Handy–Bessis bounds for the potential 0.5r inside a hard wall at r = 6 (three dimensions, ℓ = 0)

A particle in three dimensions has H = ½p² + V(r) inside a hard wall at r = 6, with V = 0.5r and ħ = m = 1. Its angular momentum is ℓ = 0. Bound the lowest level of this sector, E₀.

Bounds, including derived ones, are rounded outwards (lower ones down, upper ones up). Widths and widening factors come from the printed numbers.

The reduced radial function u obeys −0.5u″ + Uu = Eu, with U = V, and vanishes at the origin like r. The lowest state has no node, so μₜ = ∫rᵗ Gu dr, with G = r, are the moments of a positive measure. For a test function Gh, (H − E)Gh = GR with
  R = −0.5h″ − r⁻¹h′ + (0.5r − E)h.
At E = E₀, ∫GRu dr = −σh(6), where σ = 0.5r |u′| at r = 6. Taking h = rᵗ gives
  0.5μₜ₊₁ − Eμₜ − 0.5t(t + 1)μₜ₋₂ + σ·6ᵗ = 0
With μ₀ = 1, in terms of E, μ₁ and μ₋₁,
  σ = E − 0.5μ₁
  μ₂ = −12E + 6μ₁ + 2Eμ₁ + 2μ₋₁
  μ₃ = 6 − 72E − 24E² + 36μ₁ + 12Eμ₁ + 4E²μ₁ + 4Eμ₋₁
  μ₄ = −420E − 144E² − 48E³ + 228μ₁ + 72Eμ₁ + 24E²μ₁ + 8E³μ₁ + 8E²μ₋₁

Their Hankel matrix must be positive, also when weighted by 6r⁻¹ − 1. For instance,
  μ₂ − μ₁² = −12E + 6μ₁ + 2Eμ₁ + 2μ₋₁ − μ₁² ≥ 0
  μ₁μ₃ − μ₂² = −144E² + 6μ₁ + 72Eμ₁ + 24E²μ₁ + 48Eμ₋₁ − 12Eμ₁² − 24μ₁μ₋₁ − 4Eμ₁μ₋₁ − 4μ₋₁² ≥ 0
Where that fails, some h has R > 0 and is not negative at a wall, which the integral above forbids at E₀. At E = 1,
  h = −r³ + 40r² − 250r + 470
  h′ = −3r² + 80r − 250
  h″ = −6r + 80
  R = −0.5r⁴ + 21r³ − 165r² + 491r − 590 + 250r⁻¹
R is positive for 0 < r < 6, with minimum 4.0 at r ≈ 3.47. As h > 0 too, the local energy E + R/h exceeds E, and E₀ > 1 (Barta).
At E = 1.15,
  h = −r⁷ + 17r⁶ − 90r⁵ + 1540r³ − 4300r² − 330r + 10860
  h′ = −7r⁶ + 102r⁵ − 450r⁴ + 4620r² − 8600r − 330
  h″ = −42r⁵ + 510r⁴ − 1800r³ + 9240r − 8600
  R = −0.5r⁸ + 9.65r⁷ − 64.55r⁶ + 131.5r⁵ + 413r⁴ − 2571r³ + 4780r² − 3430.5r + 411 + 330r⁻¹
R is positive for 0 < r < 6, with minimum 2.6 at r ≈ 2.79. Also h > 0, so E₀ > 1.15.
At E = 1.22,
  h = −r⁵ + 16r⁴ − 92r³ + 208r² − 35r − 356
  h′ = −5r⁴ + 64r³ − 276r² + 416r − 35
  h″ = −20r³ + 192r² − 552r + 416
  R = −0.5r⁶ + 9.22r⁵ − 65.52r⁴ + 231.24r³ − 431.26r² + 416.7r − 189.68 + 35r⁻¹
R is positive for 0 < r < 6, with minimum 0.54 at r ≈ 1.81. Here h(6) = 10, and h changes sign at r ≈ 3.48. Kept only where h < 0, so that hR < 0, the test function is a trial state of energy below E, so E₀ < 1.22.
At E = 1.186,
  h = r⁷ + 200r⁶ − 5000r⁵ + 47600r⁴ − 219000r³ + 455000r² − 145000r − 593000
  h′ = 7r⁶ + 1200r⁵ − 25000r⁴ + 190400r³ − 657000r² + 910000r − 145000
  h″ = 42r⁵ + 6000r⁴ − 100000r³ + 571200r² − 1314000r + 910000
  R = 0.5r⁸ + 98.814r⁷ − 2737.2r⁶ + 29702r⁵ − 170153.6r⁴ + 562234r³ − 1088130r² + 1189470r − 661702 + 145000r⁻¹
R is positive for 0 < r < 6, with minimum 520 at r ≈ 2.18. Here h(6) = 33736, and h changes sign at r ≈ 4.36, so E₀ < 1.186.
The table has the best bounds found as more moments are used, each with an exactly checked h. Diagonalization guides the search for E. The interval's width is relative to the first excitation energy in this sector, E₁ − E₀ ≈ 0.878.

moments up to | matrix size | E₀ | width | seconds
r² | 2 | ≥ 0.60 | — | 0.03
r⁴ | 3 | [1.05, 2.00] | 1.1 | 0.05
r⁶ | 4 | [1.135, 1.203] | 0.077 | 0.06
r⁸ | 5 | [1.157, 1.181] | 0.027 | 0.06
r¹⁰ | 6 | [1.16876, 1.16957] | 9.2×10⁻⁴ | 0.08
r¹² | 7 | [1.16895, 1.16918] | 2.6×10⁻⁴ | 0.08
r¹⁴ | 8 | [1.169059, 1.169074] | 1.7×10⁻⁵ | 0.09
r¹⁶ | 9 | [1.16906730, 1.16906764] | 3.9×10⁻⁷ | 0.1
r²⁰ | 11 | [1.169067449, 1.169067451] | 2.3×10⁻⁹ | 0.2

With moments up to r⁶: leaving out the matrix weighted by 6r⁻¹ − 1 widens the interval to [1.135, 1.65], by a factor of 7.6. Leaving out the sign of σ widens the interval to [1.109, 1.203], by a factor of 1.4.

Let E* be the lowest level for ℓ = 1. With test functions r² h, and now μₜ = ∫rᵗ r² u dr and σ = 0.5r² |u′| at r = 6,
  R = −0.5h″ − 2r⁻¹h′ + (0.5r − E)h
  0.5μₜ₊₁ − Eμₜ − 0.5t(t + 3)μₜ₋₂ + σ·6ᵗ = 0
  σ = E − 0.5μ₁
  μ₂ = −12E + 6μ₁ + 2Eμ₁ + 4μ₋₁
  μ₃ = 10 − 72E − 24E² + 36μ₁ + 12Eμ₁ + 4E²μ₁ + 8Eμ₋₁
At E = 1.665,
  h = −r⁷ − 100r⁶ + 2800r⁵ − 28200r⁴ + 133600r³ − 266300r² − 27000r + 612400
  h′ = −7r⁶ − 600r⁵ + 14000r⁴ − 112800r³ + 400800r² − 532600r − 27000
  h″ = −42r⁵ − 3000r⁴ + 56000r³ − 338400r² + 801600r − 532600
  R = −0.5r⁸ − 48.335r⁷ + 1566.5r⁶ − 18727r⁵ + 116453r⁴ − 411594r³ + 824689.5r² − 851245r + 311854 + 54000r⁻¹
R is positive for 0 < r < 6, with minimum 73 at r ≈ 1.81. Also h > 0, so E* > 1.665.
At E = 1.688,
  h = −r⁷ + 36r⁶ − 533r⁵ + 4148r⁴ − 17700r³ + 37330r² − 19400r − 35130
  h′ = −7r⁶ + 216r⁵ − 2665r⁴ + 16592r³ − 53100r² + 74660r − 19400
  h″ = −42r⁵ + 1080r⁴ − 10660r³ + 49776r² − 106200r + 74660
  R = −0.5r⁸ + 19.688r⁷ − 327.268r⁶ + 3008.704r⁵ − 16823.824r⁴ + 59202.6r³ − 130785.04r² + 174482.2r − 127350.56 + 38800r⁻¹
R is positive for 0 < r < 6, with minimum 1.3 at r ≈ 2.53. Here h(6) = 30, and h changes sign at r ≈ 5.51, so E* < 1.688.
Moments up to r²⁰ put E* in [1.680903910, 1.680903912], and E* − E₀ in [0.511836459, 0.511836463].